The mixture A₄B in a one-dimensional trap, with contact forces

Four bosons A of mass 3 and one particle B of mass 1 move in ℝ, each with p²/2m + ½mx² (ħ = ω = 1). A pair at distance r has V = 2δ(r) for AA and V = −2δ(r) for AB. E is the ground-state energy.

Bounds, including those on the pairs' levels, are rounded outwards (lower ones down, upper ones up). The gap and percentages come from the printed numbers.

The total mass is 12 + 1 = 13. Post's identity makes H − 1/2 a sum of pair terms ½wp² + ½kr² + V, with k = mm′/13 and w = (m + m′)²/(13mm′). For gδ(r) the lowest level is η√(wk), where 2Γ(¾ − η/2)/Γ(¼ − η/2) = −γ and γ = g/(w³k)^¼.
pair | number | k | w | √(wk) | γ | η | level ≥
AA | 6 | 9/13 | 4/13 | 0.46154 | 5.3072 | 1.30654 | 0.6030
AB | 4 | 3/13 | 16/39 | 0.30769 | −5.629165 | −15.83587 | −4.8726
So E ≥ 0.5 + 6 × 0.6030 − 4 × 4.8726 = −15.3724.

The internal kinetic energy of A₄ can be reshared, since any normalized mix of pᵢ − P/N, pⱼ − P′/N′ and two species' relative momentum is conjugate to r, with P and P′ their total momenta. A share s from N bosons of total mass M gives like pairs w = 4s/M, and n unlike pairs √w = Σ√(s(N − 1)²/Mn) + √((M + M′)²/13MM′n). A gives 0.16 (was 12/13) to AA and 0.84 (was 1/13) to AB (20 ms to optimize).
pair | w, rounded down | √(wk) | γ | η | level ≥
AA | 0.16 × 1/3 ≥ 0.053333 | 0.19215 | 19.756 | 1.44402 | 0.2774
AB | [√(0.84 × 3/16) + √(13/48)]² ≥ 0.84140 | 0.44065 | −3.28461 | −5.37148 | −2.3670
Now E ≥ 0.5 + 6 × 0.2774 − 4 × 2.3670 = −7.3036.

From above take exp(−½Σar²), with a = 0.14 for AA and 0.87 for AB. A pair has ⟨r²⟩ = (1/2)R and ⟨δ⟩ = 1/√(πR), where R is its resistance in a network of conductances a. Modes within A have stiffness 4 × 0.14 + 1 × 0.87 = 1.43. Energies are rounded up.
pair | R | (1/4)a(1/m + 1/m′) | (1/4)kR | ⟨V⟩ | all such pairs
AA | 2/1.43 ≈ 1.3986 | 0.0234 | 0.2421 | 0.9542 | 7.3182
AB | (3/4)/1.43 + 1/3.480 ≈ 0.8118 | 0.2900 | 0.0469 | −1.2523 | −3.6616
With the centre of mass, E ≤ 4.1566.

So −7.3036 ≤ E ≤ 4.1566. The gap 11.4602 is 107% of the trial state's Σ|⟨V⟩| = 10.7, and resharing closed 41% of Post's. Gaussians of the unrounded widths overshoot the reshared levels by totals of 5.5706 for AA and 5.6828 for AB, leaving 0.2068 for the trial state's extra kinetic energy and rounding. Whether E is above the free 2.5 stays open.

Changing only AB gives:
V for AB | A's share to AB | Post | reshared | upper
2δ(r) | 0.079 | 5.738 | 5.737 | 10.807
−δ(r) | 0.48 | −0.720 | 0.469 | 6.420
−4δ(r) | 0.983 | −73.880 | −34.407 | −2.516